Confining the equilibrium size of ¹A₁ in two electrons on three charges 1/2 (isosceles triangle with apex angle 120°)

Two electrons move in the continuum around fixed point charges: X(1) and X(3) are each a distance R from X(2), at an angle of 120°. In atomic units Ĥ = h₁ + h₂ + 1/r₁₂ + C/R, with h = −∇²/2 − (1/2)/r_X(1) − (1/2)/r_X(2) − (1/2)/r_X(3). Here C/R is the centres' exact repulsion, so C is 2·(1/4)/1 + (1/4)/1.732 ≈ 0.644. The point group is C2v, with X(1) at (0, 0.87, −0.17)R, X(2) at (0, 0, 0.33)R and X(3) at (0, −0.87, −0.17)R. E(R) is the lowest level in ¹A₁ (totally symmetric). Where is its minimum, with the shape held fixed?

Bounds are rounded outwards (lower ones down, upper ones up), C is rounded down in the bound for small R, and each chord's constant term comes from its rounded slope. Gaps and percentages come from the printed numbers, and the gaps are rounded up.

At each size, h is replaced by certified lower bounds on its levels, and 1/r₁₂ by the smaller (Q r₁₂ Q)⁻¹ on a set Q of orbital pairs. That is Bazley's lower bound on E, and it also gives a ρ below the next level. A normalized ψ of K correlated Gaussians gives the upper bound λ, with residual r = (Ĥ − λ)ψ. For a shift c that makes Ĥ + c positive, (Ĥ − E)(Ĥ − ρ)/(Ĥ + c) ≥ 0. This weighted form of Temple's inequality puts E within the gap μ(ρ + c)/(ρ − λ) of λ, for a certified μ ≥ ⟨r|(Ĥ + c)⁻¹|r⟩, rounded up far enough to cover the rounding of λ. An uncertified scan with a small basis locates the well and guides the choice of sizes. At R = 1.7, where ρ = −0.300 and c = 1.611:

K | λ | weighted gap
8 | −0.4450 | 0.00434·1.311/0.1450 ≤ 0.0393
16 | −0.44668 | 0.000781·1.311/0.14668 ≤ 0.00699
32 | −0.44697 | 0.000129·1.311/0.14697 ≤ 0.00116
64 | −0.447020 | 1.29×10⁻⁵·1.311/0.147020 ≤ 0.000116
128 | −0.4470244 | 1.69×10⁻⁶·1.311/0.1470244 ≤ 0.0000151
256 | −0.44702497 | 1.80×10⁻⁷·1.311/0.14702497 ≤ 0.00000161

The well's lowest upper bound is U = −0.44702497, at R = 1.7. Other sizes, each with its own c, can do with fewer Gaussians where they lie well above that:

R | Bazley | ρ | K | λ | weighted gap | best lower bound L | seconds
0.5 | 0.0259 | 0.274 | 8 | 0.0443 | 0.00402·2.646/0.2297 ≤ 0.0464 | 0.0259 | 11
1.05 | −0.4058 | −0.212 | 32 | −0.394897 | 9.62×10⁻⁵·1.705/0.182897 ≤ 0.000897 | −0.395794 | 17
1.48 | −0.4528 | −0.287 | 64 | −0.443559 | 1.21×10⁻⁵·1.408/0.156559 ≤ 0.000109 | −0.443668 | 19
1.63 | −0.4550 | −0.298 | 128 | −0.4467534 | 1.34×10⁻⁶·1.337/0.1487534 ≤ 0.0000121 | −0.4467655 | 21
1.675 | −0.4553 | −0.300 | 256 | −0.44700159 | 2.06×10⁻⁷·1.326/0.14700159 ≤ 0.00000186 | −0.44700345 | 53
1.687 | −0.4553 | −0.301 | 256 | −0.44702245 | 2.11×10⁻⁷·1.328/0.14602245 ≤ 0.00000192 | −0.44702437 | 55
1.7 | −0.4550 | −0.300 | 256 | −0.44702497 | 1.80×10⁻⁷·1.311/0.14702497 ≤ 0.00000161 | −0.44702658 | 62
1.704 | −0.4551 | −0.301 | 256 | −0.44702164 | 1.75×10⁻⁷·1.311/0.14602164 ≤ 0.00000158 | −0.44702322 | 54
1.72 | −0.4551 | −0.302 | 256 | −0.44698965 | 1.91×10⁻⁷·1.314/0.14498965 ≤ 0.00000174 | −0.44699139 | 51
1.78 | −0.4543 | −0.304 | 128 | −0.4466218 | 1.50×10⁻⁶·1.285/0.1426218 ≤ 0.0000136 | −0.4466354 | 22
2 | −0.4500 | −0.309 | 64 | −0.442704 | 1.55×10⁻⁵·1.199/0.133704 ≤ 0.000139 | −0.442843 | 16
3 | −0.4106 | −0.301 | 16 | −0.40673 | 0.000977·0.825/0.10573 ≤ 0.00763 | −0.4106 | 12
6.5 | −0.3201 | −0.263 | 8 | −0.3175 | 0.00411·0.638/0.0545 ≤ 0.0482 | −0.3201 | 26
14 | −0.2764 | −0.262 | 8 | −0.27559 | 0.000329·0.632/0.01359 ≤ 0.01531 | −0.2764 | 9.3

Scaling lengths by R turns R²Ĥ into a kinetic energy plus R times a fixed potential, so R²E is concave and lies above its chords. Between sizes a and b, R²(E − U) is therefore at least its own chord less |U|(R − a)(b − R). Give each size with L > U the reach w = R√((L − U)/|U|), rounded down. By Cauchy–Schwarz, E stays above U between two sizes whose reaches add up to more than the step between them:

R | L − U | w | w + next w, against the step
0.5 | 0.47292497 | 0.514 | 0.869 > 0.55
1.05 | 0.05123097 | 0.355 | 0.483 > 0.43
1.48 | 0.00335697 | 0.128 | 0.1672 > 0.15
1.63 | 0.00025947 | 0.0392 | 0.0508 > 0.045
1.675 | 0.00002152 | 0.0116 | 0.01355 > 0.012
1.687 | 0.00000060 | 0.00195 | —
1.7 | −0.00000161 | no reach | —
1.704 | 0.00000175 | 0.00337 | 0.01827 > 0.016
1.72 | 0.00003358 | 0.0149 | 0.0674 > 0.06
1.78 | 0.00038957 | 0.0525 | 0.2455 > 0.22
2 | 0.00418197 | 0.193 | 1.049 > 1
3 | 0.03642497 | 0.856 | 4.316 > 3.5
6.5 | 0.12692497 | 3.46 | 12.1 > 7.5
14 | 0.17062497 | 8.64 | —

For small R, uniting the centres and dropping the electrons' repulsion (1s², charge 3/2) gives E ≥ −2.25 + 0.6443/R, which is at least −0.11 up to R = 0.3. Its reach there is 0.26, and 0.774 > 0.2 joins it to R = 0.5. For large R, the lowest level of h is above −0.1970 at R = 14 and never falls on stretching (Lieb and Simon), so from there on E ≥ −0.3940 > U. Over all R, then, E is lowest between R = 1.687 and 1.704 (±0.50%). The chords there, rounded down to R²E ≥ 1.28285002 − 1.51456285R and 1.29080024 − 1.51923945R, keep E above −0.4470322 and −0.4470266, so that minimum is in [−0.4470322, −0.44702497]. The minimum is between 0.19702497 and 0.1970322 below separated centres with one 1s electron on a charge 1/2 and one 1s electron on another charge 1/2 (−1/8 − 1/8 = −0.25), a depth known to ±0.0018%. Other ways of breaking up, or of changing shape, may lie lower. Bazley's bounds alone first exceed U at R = 1.05 and 3, going outwards.